Heisenberg network of six spins with a staggered mode

With Pauli matrices X, Y, Z, and no cut-off on the quanta, whose energy is the unit,
H = h + a†a + gV(a + a†), g = 0.3,
h = 0.25(X₁X₂ + Y₁Y₂ + Z₁Z₂ + X₁X₅ + Y₁Y₅ + Z₁Z₅ + X₂X₃ + Y₂Y₃ + Z₂Z₃ + X₂X₆ + Y₂Y₆ + Z₂Z₆ + X₃X₄ + Y₃Y₄ + Z₃Z₄ + X₄X₅ + Y₄Y₅ + Z₄Z₅ + X₄X₆ + Y₄Y₆ + Z₄Z₆),
V = Z₁ − Z₂ + Z₃ + Z₄ − Z₅ + Z₆.
Enclose the lowest energy E.

Bounds are rounded outwards (lower ones down, upper ones up). Gaps come from the printed numbers.

h has the lowest level −2.831. With |A|² = A†A, dropping |a + gV|² leaves h − 0.09V² ≥ −4.361, where
V² = 6 − 2(Z₁Z₂ − Z₁Z₃ − Z₁Z₄ + Z₁Z₅ − Z₁Z₆ + Z₂Z₃ + Z₂Z₄ − Z₂Z₅ + Z₂Z₆ − Z₃Z₄ + Z₃Z₅ − Z₃Z₆ + Z₄Z₅ − Z₄Z₆ + Z₅Z₆).
The bound ignores the commutators
C = [h, V] = i(X₁Y₂ − Y₁X₂ + X₁Y₅ − Y₁X₅ − X₂Y₃ + Y₂X₃ − X₂Y₆ + Y₂X₆ + X₄Y₅ − Y₄X₅),
D = [V, C] = −4(X₁X₂ + Y₁Y₂ + X₁X₅ + Y₁Y₅ + X₂X₃ + Y₂Y₃ + X₂X₆ + Y₂Y₆ + X₄X₅ + Y₄Y₅),
C†C = 10 − 2(Z₁Z₂ − X₁X₃ − Y₁Y₃ − X₁X₄ − Y₁Y₄ + Z₁Z₅ − X₁X₆ − Y₁Y₆ + Z₂Z₃ − X₂X₅ − Y₂Y₅ + Z₂Z₆ − X₃X₆ − Y₃Y₆ + Z₄Z₅) − 2(X₁X₂Y₃Y₅ − X₁Y₂X₃Y₅ − Y₁X₂Y₃X₅ + Y₁Y₂X₃X₅ − X₁Y₂X₄Y₅ + X₁Y₂Y₄X₅ + Y₁X₂X₄Y₅ − Y₁X₂Y₄X₅ + X₁X₂Y₅Y₆ − X₁Y₂Y₅X₆ − Y₁X₂X₅Y₆ + Y₁Y₂X₅X₆ + X₂Y₃X₄Y₅ − X₂Y₃Y₄X₅ − Y₂X₃X₄Y₅ + Y₂X₃Y₄X₅ + X₂X₄Y₅Y₆ − X₂Y₄X₅Y₆ − Y₂X₄Y₅X₆ + Y₂Y₄X₅X₆).

Eigenstates have ⟨[H, Va]⟩ = ⟨(C − V)a − gV²⟩ = 0. Adding cg times this and its adjoint turns the square into |a + g(1 − c)V − gcC|², and leaves h − g²[(1 + c²)V² − c(1 − c)D + c²C†C]. Its lowest level, a lower bound on E for any c, is at least −4.336 at c = 0.03, −4.325 at 0.05, −4.321 at 0.1, −4.348 at 0.15 and −4.406 at 0.2 (near the best of eleven values tried, 20 ms in all). For c = 0.1 the operator is
h − 0.0909V² + 0.0081D − 0.0009C†C.

The adiabatic bound works with the coordinate q = (a + a†)/2 instead. The zero-point energy of an oscillator of frequency κ gives a†a ≥ (1 − κ²)q² − (1 − κ)/2, and what is left can be minimized at each q. The lowest level of h + 0.6qV is concave in q, so it lies above its chords, and its slope is at most 3.6 in size. At q = 0, ±0.4, …, ±2.4 it is at least −2.832, −3.274, −4.128, −5.431, −6.792, −8.182, −9.587. With κ = 0.1 the worst piece is −1.232 − 3.475q + 0.99q² − 0.45, at q ≈ 1.755, so E ≥ −4.732. A finer and wider grid gives −4.729 at κ = 0.1, and a coherent state at q = 1.7 gives E ≤ −4.247.

Ritz gives −3.213 with 1 quantum, −3.399 with 2, −3.953 with 4, −4.249 with 8 and −4.2648586 with 16. From below, E ≥ x if every 64×64 pivot Fₙ = h + n − x − (n + 1)g²VFₙ₊₁⁻¹V is positive, where a completed square shows Fₙ ≥ n/2 for large n. With that and Ritz at 27 quanta, E is in [−4.2648590, −4.2648589] (0.1 s). Relative to the shift from h's level (≈ 1.43) the gaps are 6.7% (square), 3.9% (commutator) and 32% (adiabatic).

uncertified means | h | V² | D | C†C
lowest level at c = 0 | −1.44 | 32.44 | 11.35 | 18.92
at c = 0.1 | −1.36 | 33.26 | 9.98 | 19.26
Ritz state, with ⟨a†a⟩ ≈ 3.0 | −1.27 | 33.89 | 8.60 | 19.96

As g varies, with the lower bounds on the left:
g | square | commutator (c) | adiabatic (κ) | E | coherent state
0.075 | −2.882 | −2.870 (0.2) | −2.894 (0.88) | [−2.858, −2.857] | −2.831
0.15 | −3.044 | −2.997 (0.2) | −3.080 (0.6) | [−2.950, −2.949] | −2.831
0.225 | −3.344 | −3.250 (0.2) | −3.463 (0.15) | [−3.150, −3.149] | −3.010
0.3 | −4.361 | −4.321 (0.1) | −4.729 (0.1) | [−4.265, −4.264] | −4.247
0.45 | −8.219 | −8.196 (0.05) | −8.655 (0.05) | [−8.166, −8.165] | −8.161
0.6 | −13.814 | −13.800 (0.02) | −14.281 (0) | [−13.782, −13.781] | −13.771